Casimir bounds for a Heisenberg magnet in a field on an infinite decorated chain of five sites per cell

Site i has spin sᵢ and spin vector Sᵢ (ħ = 1). H is the sum of h over all shifts of the site numbers by multiples of 5. Enclose the ground-state energy per cell, e₀, for
  h = S₁·S₄ + S₁·S₅ + S₂·S₅ + S₃·S₄ + S₄·S₆ + S₄·S₁₀ + S₅·S₈ − 5(S₁ᶻ + S₂ᶻ + S₃ᶻ + S₄ᶻ + S₅ᶻ), with all spins 1

Bounds are rounded outwards (lower ones down, upper ones up). Percentages come from the rounded numbers as printed.

Giving each term its own lowest eigenvalue, e₀ ≥ −39. Larger blocks can do better, and the addition of angular momenta solves some of them. Translates of a term count as the same term.

If the spins of two groups of sites add up to p ≥ q, the scalar product of their spin vectors is at least −q(p + 1). Two groups of sites whose spins add up to p and q have, at total spin S, a scalar product of at least [S(S+1) − p(p+1) − q(q+1)]/2. When a block's field μ equals one of its allowed values of S, S(S+1)/2 − μS is least there. Allowing single bonds to take shares of the field, write h as the sum of the left sides in
  −S₁ᶻ ≥ −1
  3(−S₂ᶻ) ≥ −3
  −S₃ᶻ ≥ −1
  S₆·S₄ − 2(S₄ + S₆)ᶻ ≥ (6 − 2·2)/2 − 4 = −3
  S₁·S₄ − (S₁ + S₄)ᶻ ≥ (2 − 2·2)/2 − 1 = −2
  S₁·S₅ − (S₁ + S₅)ᶻ ≥ −2
  S₂·S₅ − 2(S₂ + S₅)ᶻ ≥ −3
  S₈·S₅ − 2(S₅ + S₈)ᶻ ≥ −3
  S₃·S₄ − 2(S₃ + S₄)ᶻ ≥ −3
  S₄·S₁₀ ≥ −1·2 = −2
The shared terms add up: −1 − 1·2 − 1 − 1 = −5 for S₁ᶻ; −3 − 1·2 = −5 for S₂ᶻ; −1 − 1·2 − 1·2 = −5 for S₃ᶻ, S₅ᶻ; −1·2 − 1 − 1·2 = −5 for S₄ᶻ. So e₀ ≥ −23.

Allowing stars (a site with some of its neighbours), write h as the sum of the left sides in
  2(−S₂ᶻ) ≥ −2
  (1/2)[S₁·S₅ − (S₁ + S₅)ᶻ] ≥ (1/2)[(2 − 2·2)/2 − 1] = −1
  (1/2)[S₄·S₁₀ − (S₄ + S₁₀)ᶻ] ≥ −1
  (1/4)[S₆·(S₄ + S₉) − 2(S₄ + S₆ + S₉)ᶻ] ≥ (1/4)[(6 − 2 − 6)/2 − 4] = −5/4
  (1/2)[S₄·(S₁ + S₃) − 2(S₁ + S₃ + S₄)ᶻ] ≥ (1/2)[(6 − 2 − 6)/2 − 4] = −5/2
  (1/4)[S₄·(S₁ + S₆) − 2(S₁ + S₄ + S₆)ᶻ] ≥ −5/4
  (1/2)[S₄·(S₃ + S₆) − 2(S₃ + S₄ + S₆)ᶻ] ≥ −5/2
  (1/2)[S₁₀·(S₄ + S₆) − 2(S₄ + S₆ + S₁₀)ᶻ] ≥ −5/2
  S₅·(S₂ + S₈) − 3(S₂ + S₅ + S₈)ᶻ ≥ (12 − 2 − 6)/2 − 9 = −7
Here −2 − 1·3 = −5 for S₂ᶻ; 1/2 + 1/2 = 1 for S₁·S₅, S₄·S₁₀, S₃·S₄; −1/2 − (1/4)·2 − (1/2)·2 − (1/4)·4 − (1/2)·2 − (1/2)·2 = −5 for S₁ᶻ; −1/2 − 1/2 − (1/2)·2 − 1·3 = −5 for S₅ᶻ; −1/2 − (1/4)·4 − (1/2)·2 − (1/4)·2 − (1/2)·2 − (1/2)·2 = −5 for S₄ᶻ; 1/4 + 1/4 + 1/2 = 1 for S₄·S₆; 1/4 + 1/2 + 1/4 = 1 for S₁·S₄; −(1/2)·2 − (1/2)·2 − 1·3 = −5 for S₃ᶻ. So e₀ ≥ −21.

Over all pairs of a group with total spin S, Σ Sᵢ·Sⱼ = [S(S+1) − Σ sᵢ(sᵢ+1)]/2. Allowing fully connected groups, write h as the sum of the left sides in
  (62/29)(−S₂ᶻ) ≥ −62/29
  (3/58)[S₁·S₄ − 2(S₁ + S₄)ᶻ] ≥ (3/58)[(6 − 2·2)/2 − 4] = −9/58
  (4/29)[S₈·(S₅ + S₉) − 2(S₅ + S₈ + S₉)ᶻ] ≥ (4/29)[(6 − 2 − 6)/2 − 4] = −20/29
  (17/58)[S₄·(S₁ + S₃) − 2(S₁ + S₃ + S₄)ᶻ] ≥ (17/58)[(6 − 2 − 6)/2 − 4] = −85/58
  (33/58)[S₄·(S₁ + S₃) − 3(S₁ + S₃ + S₄)ᶻ] ≥ (33/58)[(12 − 2 − 6)/2 − 9] = −231/58
  (5/58)[S₄·(S₁ + S₆) − 3(S₁ + S₄ + S₆)ᶻ] ≥ (5/58)[(12 − 2 − 6)/2 − 9] = −35/58
  (2/29)[S₁₀·(S₄ + S₇) − 3(S₄ + S₇ + S₁₀)ᶻ] ≥ (2/29)[(12 − 2 − 6)/2 − 9] = −14/29
  (1/58)[S₁₀·(S₄ + S₁₃) − 2(S₄ + S₁₀ + S₁₃)ᶻ] ≥ (1/58)[(6 − 2 − 6)/2 − 4] = −5/58
  (5/58)[S₅·(S₁ + S₂) − 3(S₁ + S₂ + S₅)ᶻ] ≥ −35/58
  (4/29)[S₅·(S₂ + S₈) − 2(S₂ + S₅ + S₈)ᶻ] ≥ −20/29
  (41/58)[S₅·(S₂ + S₈) − 3(S₂ + S₅ + S₈)ᶻ] ≥ (41/58)[(12 − 2 − 6)/2 − 9] = −287/58
  (53/58)[S₄·S₆ + S₄·S₁₀ + S₆·S₁₀ − 2(S₄ + S₆ + S₁₀)ᶻ] ≥ (53/58)[(6 − 3·2)/2 − 4] = −106/29
Here −62/29 − (2/29)·3 − (5/58)·3 − (4/29)·2 − (41/58)·3 = −5 for S₂ᶻ; 3/58 + 17/58 + 33/58 + 5/58 = 1 for S₁·S₄; −(3/58)·2 − (17/58)·2 − (33/58)·3 − (5/58)·6 − (5/58)·3 − (53/58)·2 = −5 for S₁ᶻ; −(3/58)·2 − (4/29)·2 − (17/58)·2 − (33/58)·3 − (5/58)·3 − (2/29)·3 − (1/58)·2 − (53/58)·2 = −5 for S₄ᶻ; 4/29 + 1/58 + 4/29 + 41/58 = 1 for S₅·S₈; 4/29 + 17/58 + 33/58 = 1 for S₃·S₄; −(4/29)·2 − (17/58)·2 − (33/58)·3 − (1/58)·2 − (4/29)·2 − (41/58)·3 = −5 for S₃ᶻ; −(4/29)·2 − (2/29)·3 − (1/58)·2 − (5/58)·3 − (4/29)·2 − (41/58)·3 − (53/58)·2 = −5 for S₅ᶻ; 5/58 + 53/58 = 1 for S₄·S₆, S₁·S₅; 2/29 + 1/58 + 53/58 = 1 for S₄·S₁₀; 2/29 + 5/58 + 4/29 + 41/58 = 1 for S₂·S₅. So e₀ ≥ −39/2 = −19.5.

For an upper bound, take the state, repeated every ten sites, with
  S₄ + S₆ + S₇ + S₁₃ (spin 4) and S₁₀ coupled to spin 4 up, with scalar product −1 and ⟨S₄ᶻ⟩ = ⟨S₆ᶻ⟩ = ⟨S₇ᶻ⟩ = ⟨S₁₃ᶻ⟩ = 19/20, ⟨S₁₀ᶻ⟩ = 1/5
  S₁ᶻ = S₂ᶻ = S₅ᶻ = S₈ᶻ = S₉ᶻ = 1
In a group of sites at its largest spin p, Sᵢ acts as sᵢ/p times the group's spin, and an inner bond gives sᵢsⱼ. The moments follow from a rule: if spins p and q are coupled to total spin S with Sᶻ = S, the first has the mean z component [S(S+1) + p(p+1) − q(q+1)]/(2S + 2). A bond between separate factors of the state gives ⟨Sᵢᶻ⟩⟨Sⱼᶻ⟩. Two cells give e₀ ≤ [19/20 + 1 + 1 + (19/20)·(19/20) + 1 − 1/4 + 1 + 19/20 − 1/4 − 1/4 + 1 + 1 + 1 − 1/4 − 5·9]/2 ≤ −18.0987.

Hence −19.5 ≤ e₀ ≤ −18.0987, a gap of 7.7% of the trial energy's depth below the spectrum's mean (at 0).